Delsarte–Yudin bounds for 14 particles on the sphere S² with the flat-topped repulsion exp(−(r/1.2)⁸)

N = 14 classical particles lie on the unit sphere in ℝ³, and r is the chord between two. The energy E sums exp(−(r/1.2)⁸) over all 91 pairs, and E₀ is its minimum. Particles may coincide.

Bounds are rounded outwards (lower ones down, upper ones up). Gaps and the slack on the trial come from the printed bounds.

Write exp(−(r/1.2)⁸) as f(t), with t = x·y = 1 − r²/2. The zonal polynomials of S² are P₁ = t, P₂ = (3t² − 1)/2, P₃ = (5t³ − 3t)/2, P₄ = (35t⁴ − 30t² + 3)/8, P₅ = (63t⁵ − 70t³ + 15t)/8, … By the addition theorem, each structure factor S_k = 1 + (1/7) Σ_pairs P_k(t) is a sum of squares. For h = Σ c_k P_k,
E = 98 c₀ − 7 h(1) + Σ_pairs (f − h) + 7 Σ_(k≥1) c_k S_k,
so E₀ ≥ 98 c₀ − 7 h(1) if h ≤ f and c₁, c₂, … ≥ 0. Numerically f = 0.326 + 0.634 P₁ + 0.337 P₂ − 0.126 P₃ − 0.250 P₄ − 0.0520 P₅ + 0.112 P₆ + … The negative P₃ term rules out h = f.

Linear programs find h, and interval arithmetic proves h ≤ f. The dual optimum (uncertified) gives a particle w partners at each contact point t, and its first negative S_k shows the least degree worth trying next.
degree | t (w) with w ≥ 0.01 | f(t) | lower bound | next S_k ≤ −0.002 (k ≤ 30) | seconds
1 | −0.077 (13) | 0.007 | 0.6 | S₂ = −5.4 | 0.03
2 | −1 (2.5), 0.036 (9.3), 1 (1.2) | <10⁻¹², 0.04, 1 | 10.744 | S₃ = −0.83 | 0.02
3 | −1 (2.3), 0 (9.3), 1 (1.3) | <10⁻¹², 0.024, 1 | 10.914 | – | 0.03

The best of 300 descents puts the particles on 6 sites, to within r = 0.02: 2 sites holding 3 and 4 sites holding 2. Pairs of sites lie at t = −0.999 (×3), −0.031 (×1), −0.015 (×4), −0.001 (×2), 0.016 (×4), 0.033 (×1). Its S_k start 0.11, 0.072, 0.21, 8.2, 0.091, 1.8. Its verified energy gives 10.914 ≤ E₀ ≤ 11.523. Relative to the upper bound, the gap is 95% at degree 1, 6.8% at 2 and 5.3% at 3.

A short certificate is exactly
h = 0.1827 + 0.444 P₁ + 0.317 P₂ + 0.056 P₃,
with h ≤ f proved on 17 subintervals. It has h(1) = 0.9997 against f(1) = 1, so E₀ ≥ 10.906. Its slack on the trial is 0.617. From unrounded values, the S_k supply 92.3% of that, including S₁ (53.0%), S₂ (25.9%) and S₃ (13.4%). The table shares out the rest, assigning the trial's pairs to the nearest local minimum of f − h.
t | P₁, P₂, P₃ | f | h | pairs | share of slack
−1 | −1, 1, −1 | <10⁻¹² | −0.0003 | 16 | 1.1%
−9×10⁻⁵ | −9×10⁻⁵, −0.5, 0.0001 | 0.0242 | 0.0242 | 65 | 6.1%
1 | 1, 1, 1 | 1.0000 | 0.9997 | 10 | 0.5%

The same h gives E₀ ≥ 0.09135N² − 0.49985N for every N.
N | lower | trial's sites × occupancy | upper
12 | 7.15620 | 6×2 | 7.16197
13 | 8.940 | 1×3 + 5×2 | 9.333
14 | 10.906 | 2×3 + 4×2 | 11.523
15 | 13.056 | 3×3 + 3×2 | 13.732
16 | 15.388 | 4×3 + 2×2 | 15.997

Must particles come close? If all pairs have r ≥ r₀, h ≤ f is only needed there, and degree 30 gives E ≥ 10.937 for r₀ = 0.05, E ≥ 11.008 for r₀ = 0.1 and E ≥ 11.603 for r₀ = 0.2. The last exceeds the upper bound, so every ground state has a pair with r < 0.2.